Ground state of a quantum graph with two independent loops and five Dirichlet ends

The wires are AB, AC, AD, BE, BH, CD, CF, FG, FH, FI, GJ, JK, JL, JM, DO, GO, HO, LO, LO of length 1. On each, the Hamiltonian is −d²/dx². At an end marked O, ψ = 0. At the vertices A to M, ψ is continuous and its outgoing slopes add up to zero. Bound the lowest level λ₁.

Bounds are rounded outwards (lower ones down, upper ones up), and the tabulated energies are rounded up. Gaps come from the printed bounds.

The total length is 19, and cutting BE, FI, JK or JM would isolate a part from O, so rearrangement onto an interval with one free end gives λ₁ ≥ π²/1444 ≥ 0.00683.

The torsion function w solves −w″ = 1. Its vertex values, named after the vertices, obey Σ(own − neighbour's)/ℓ = Σℓ/2, summed over a vertex's wires, of lengths ℓ:

6A − 2B − 2C − 2D = 3
−2A + 6B − 2E − 2H = 3
−2A + 6C − 2D − 2F = 3
−2A − 2C + 6D = 3
−2B + 2E = 1
−C + 4F − G − H − I = 2
−2F + 6G − 2J = 3
−2B − 2F + 6H = 3
−2F + 2I = 1
−G + 4J − K − L − M = 2
−2J + 2K = 1
−2J + 6L = 3
−2J + 2M = 1

So (A, B, C, D, E, F, G, H, I, J, K, L, M) = (417, 432, 405, 309, 467, 384, 265, 307, 419, 306, 341, 137, 341)/70.

wire | ℓ | w, with x from the first end | maximum | ∫w | ∫w²
AB | 1 | 417/70 + 5x/7 − x²/2 | 6.212 at x = 5/7 | 6.1476 | 37.80
AC | 1 | 417/70 + 23x/70 − x²/2 | 6.011 at x = 23/70 | 5.9548 | 35.46
AD | 1 | 417/70 − 73x/70 − x²/2 | 5.957 at A | 5.2690 | 27.96
BE | 1 | 216/35 + x − x²/2 | 6.6714 at E | 6.5048 | 42.33
BH | 1 | 216/35 − 9x/7 − x²/2 | 216/35 at B | 5.3619 | 29.02
CD | 1 | 81/14 − 61x/70 − x²/2 | 81/14 at C | 5.1833 | 27.03
CF | 1 | 81/14 + x/5 − x²/2 | 5.806 at x = 1/5 | 5.7190 | 32.72
FG | 1 | 192/35 − 6x/5 − x²/2 | 192/35 at F | 4.7190 | 22.51
FH | 1 | 192/35 − 3x/5 − x²/2 | 192/35 at F | 5.0190 | 25.29
FI | 1 | 192/35 + x − x²/2 | 5.986 at I | 5.8190 | 33.88
GJ | 1 | 53/14 + 38x/35 − x²/2 | 153/35 at J | 4.1619 | 17.35
JK | 1 | 153/35 + x − x²/2 | 4.871 at K | 4.7048 | 22.16
JL | 1 | 153/35 − 67x/35 − x²/2 | 153/35 at J | 3.2476 | 11.03
JM | 1 | 153/35 + x − x²/2 | 4.871 at M | 4.7048 | 22.16
DO | 1 | 309/70 − 137x/35 − x²/2 | 4.414 at D | 2.2905 | 6.87
GO | 1 | 53/14 − 23x/7 − x²/2 | 53/14 at G | 83/42 | 5.10
HO | 1 | 307/70 − 136x/35 − x²/2 | 4.386 at H | 2.2762 | 6.79
LO | 1 | 137/70 − 51x/35 − x²/2 | 1.957 at L | 1.0619 | 1.45
LO | 1 | 137/70 − 51x/35 − x²/2 | 1.957 at L | 1.0619 | 1.45

For a positive function, the least value of −w″/w is a lower bound (Barta), so λ₁ ≥ 1/max w ≥ 0.1498. As a trial state, w gives λ₁ ≤ ∫w/∫w² ≈ 81.183/408.36, at most 0.1989.

Grounding one more vertex (ψ = 0 there) gives a lowest level of at most λ₂. The new torsion function peaks at 4.295 for A, 61/14 for B, 4.117 for C, 4.435 for D, 4.858 for E, 55/14 for F, 5.662 for G, 208/49 for H, 5.454 for I, 6.199 for J, 6.439 for K, 6.539 for L and 6.439 for M. With F grounded it has A = 45/14, B = 24/7, C = 33/14, D = 33/14, E = 55/14, G = 3/2, H = 23/14, I = 1/2, J = 3, K = 7/2, L = 3/2, M = 7/2 and peaks at E, so Barta gives λ₂ ≥ 0.254.

With more digits, the energy of w is 81.1833/408.359 ≈ 0.198804, and its variance is 19/408.359 − 0.198804² ≈ 0.007005. Temple's bound is 0.198804 − 0.007005/(0.254 − 0.198804), so λ₁ ≥ 0.0718, no better than Barta's 0.1498. Each further step solves −v″ = w and replaces w by v. The table gives its energy and variance, and Temple's bound both with λ₂ ≥ 0.254 and with λ₂ ≥ 0.374, which an exact count of levels proves.

step | upper | variance | lower, with 0.254 | with 0.374 | smaller gap/upper | time so far
1 | 0.19881 | 0.007005 | 0.0718 | 0.1588 | 20% | <1 ms
2 | 0.1943 | 0.000225 | 0.1905 | 0.1930 | 0.67% | 3 ms
3 | 0.19344 | 5.55×10⁻⁵ | 0.19252 | 0.19313 | 0.16% | 5 ms
4 | 0.1932141 | 1.473×10⁻⁵ | 0.192971 | 0.193132 | 0.042% | 8 ms